Necessary and sufficient conditions for the well (1 + 5r)/(1 + r)⁶ to bind

In the continuum in three dimensions, H = −∇² − g v(r) (ħ = 1, mass ½), with v(r) = (1 + 5r)/(1 + r)⁶. For angular momenta ℓ = 0, 1, 4, 5, 6, 7 and 10, bound the coupling at which the first bound state appears.

Bounds and their coefficients are rounded outwards (lower bounds down, sufficient couplings up). The table of lower bounds and the errors come from the printed numbers.

With t = ln r and λ = ℓ + ½, a sector binds exactly when some w(t), which stands for √r times the radial function, has ∫(w′² + λ²w²) dt < g∫q w² dt, where q = r²v. Hölder's inequality and the sharp Sobolev inequality on the line then require g^p I(p) ≥ C(2λ)^(2p−1), with I(p) = ∫q^p dt and C = p^p Γ(p)²/((p − 1)^(p−1) Γ(2p)) (Glaser–Martin–Grosse–Thirring). p = 1 is Bargmann's condition. Below, y = 1 + r.

I(1) = ∫₁^∞ [5/y⁴ − 9/y⁵ + 4/y⁶] dy = 5/3 − 9/4 + 4/5 = 13/60 ≈ 0.216667, so g ≥ 120λ/13
I(5/4) = ∫ r^(3/2) (1 + 5r)^(5/4)/(1 + r)^(15/2) dr ≈ 0.106296, so g ≥ 15.493λ^(6/5)
I(3/2) = ∫ r²(1 + 5r)^(3/2)/(1 + r)⁹ dr ≈ 0.0534251, so g ≥ 18.003λ^(4/3)
I(2) = ∫₁^∞ [25/y⁷ − 115/y⁸ + 211/y⁹ − 193/y¹⁰ + 88/y¹¹ − 16/y¹²] dy = 25/6 − 115/7 + 211/8 − 193/9 + 44/5 − 16/11 = 391/27720 ≈ 0.01410534, so g ≥ 19.444λ^(3/2)
I(3) = ∫₁^∞ [125/y¹⁰ − 925/y¹¹ + 2990/y¹² − 5514/y¹³ + 6345/y¹⁴ − 4665/y¹⁵ + 2140/y¹⁶ − 560/y¹⁷ + 64/y¹⁸] dy = 125/9 − 185/2 + 2990/11 − 919/2 + 6345/13 − 4665/14 + 428/3 − 35 + 64/17 = 331/306306 ≈ 0.00108062, so g ≥ 18.817λ^(5/3)
I(4) = ∫₁^∞ [625/y¹³ − 6375/y¹⁴ + 29525/y¹⁵ − 81955/y¹⁶ + 151491/y¹⁷ − 195797/y¹⁸ + 180551/y¹⁹ − 118785/y²⁰ + 54640/y²¹ − 16736/y²² + 3072/y²³ − 256/y²⁴] dy = 94475/1070845776 ≈ 0.0000882247, so g ≥ 17.704λ^(7/4)
I(6) ≈ 6.43218×10⁻⁷, so g ≥ 16.058λ^(11/6)
p → ∞ is Hardy's bound. q peaks at r ≈ 0.884, where dq/dr = −r(−2 − 11r + 15r²)/(1 + r)⁷ vanishes, and q ≤ 0.094715 gives g ≥ 10.557λ².

The resulting lower bounds on g are:
ℓ | p = 1 | 5/4 | 3/2 | 2 | 3 | 4 | 6 | ∞
0 | 4.61 | 6.74 | 7.144 | 6.87 | 5.92 | 5.26 | 4.50 | 2.63
1 | 13.8 | 25.2 | 30.9 | 35.7 | 36.985 | 35.9 | 33.7 | 23.7
4 | 41.5 | 94.1 | 133 | 185 | 230 | 246.1 | 253.07 | 213
5 | 50.7 | 119 | 174 | 250 | 322 | 349 | 365.6 | 319
6 | 60.0 | 146 | 218 | 322 | 425 | 468 | 496.6 | 446
7 | 69.2 | 173 | 264 | 399 | 540 | 601 | 645 | 593
10 | 96.9 | 260 | 413 | 661 | 947 | 1084 | 1196 | 1163

As v never rises, the s wave also needs √g ∫√v dr ≥ π/2 (Calogero–Cohn), and ∫√v dr ≈ 1.05246 gives g ≥ 2.22. Martin's s-wave condition is g² ∫v dr ∫r²v dr ≥ 1. Here ∫v dr = 5/4 − 4/5 = 9/20 = 0.45 and ∫r²v dr = 5/2 − 14/3 + 13/4 − 4/5 = 17/60 ≈ 0.283333, so g ≥ 2.80.

Any trial w gives a sufficient coupling, the left side's integral over the right's. Calogero's has a kink at r = R, and the Sobolev optimizers are smooth.
ℓ = 0: √min(r/R, R/r) with R = 0.86 gives 1/0.11742, or 8.52. √sech(ln(r/0.86)) gives (3π/8)/0.164389, or 7.1666.
ℓ = 1: min(r/R, R/r)^(3/2) with R = 0.87 gives 3/0.056441, or 53.2. sech²(3 ln(r/0.87)/4) gives (24/5)/0.129271, or 37.132.
ℓ = 4: min(r/R, R/r)^(9/2) with R = 0.88 gives 9/0.020716, or 435. sech⁵(9 ln(r/0.88)/10) gives (1536/77)/0.0787654, or 253.260.
ℓ = 5: min(r/R, R/r)^(11/2) with R = 0.88 gives 11/0.017036, or 646. sech⁸(11 ln(r/0.88)/16) gives (32768/1105)/0.0805517, or 368.14.
ℓ = 6: min(r/R, R/r)^(13/2) with R = 0.88 gives 13/0.014459, or 900. sech⁸(13 ln(r/0.88)/16) gives (32768/935)/0.06970152, or 502.801.
ℓ = 7: min(r/R, R/r)^(15/2) with R = 0.88 gives 15/0.012555, or 1195. sech⁸(15 ln(r/0.88)/16) gives (98304/2431)/0.0613015, or 659.66.
ℓ = 10: min(r/R, R/r)^(21/2) with R = 0.88 gives 21/0.0089931, or 2336. sech⁸(21 ln(r/0.88)/16) gives (688128/12155)/0.0447931, or 1263.9.

A validated node count gives the true thresholds, and relative errors are measured from the middle of its interval. The table has them for the better upper bound and for the best finite p above. Its last columns share out the latter's loss, unless that is negligible, between the two inequalities, in the true state (uncertified).
ℓ | between | upper bound's error | p | its error | Hölder's share | Sobolev's
0 | 7.15850 and 7.15851 | 0.11% | 3/2 | 0.20% | 64% | 36%
1 | 37.0717 and 37.0718 | 0.16% | 3 | 0.23% | 61% | 39%
4 | 253.1788 and 253.1789 | 0.032% | 6 | 0.043% | 55% | 45%
5 | 367.424 and 367.425 | 0.19% | 6 | 0.50% | 53% | 47%
6 | 502.7834 and 502.7835 | 0.0035% | 6 | 1.2% | 53% | 47%
7 | 659.256 and 659.257 | 0.061% | 6 | 2.2% | 52% | 48%
10 | 1255.36 and 1255.37 | 0.68% | 6 | 4.7% | 52% | 48%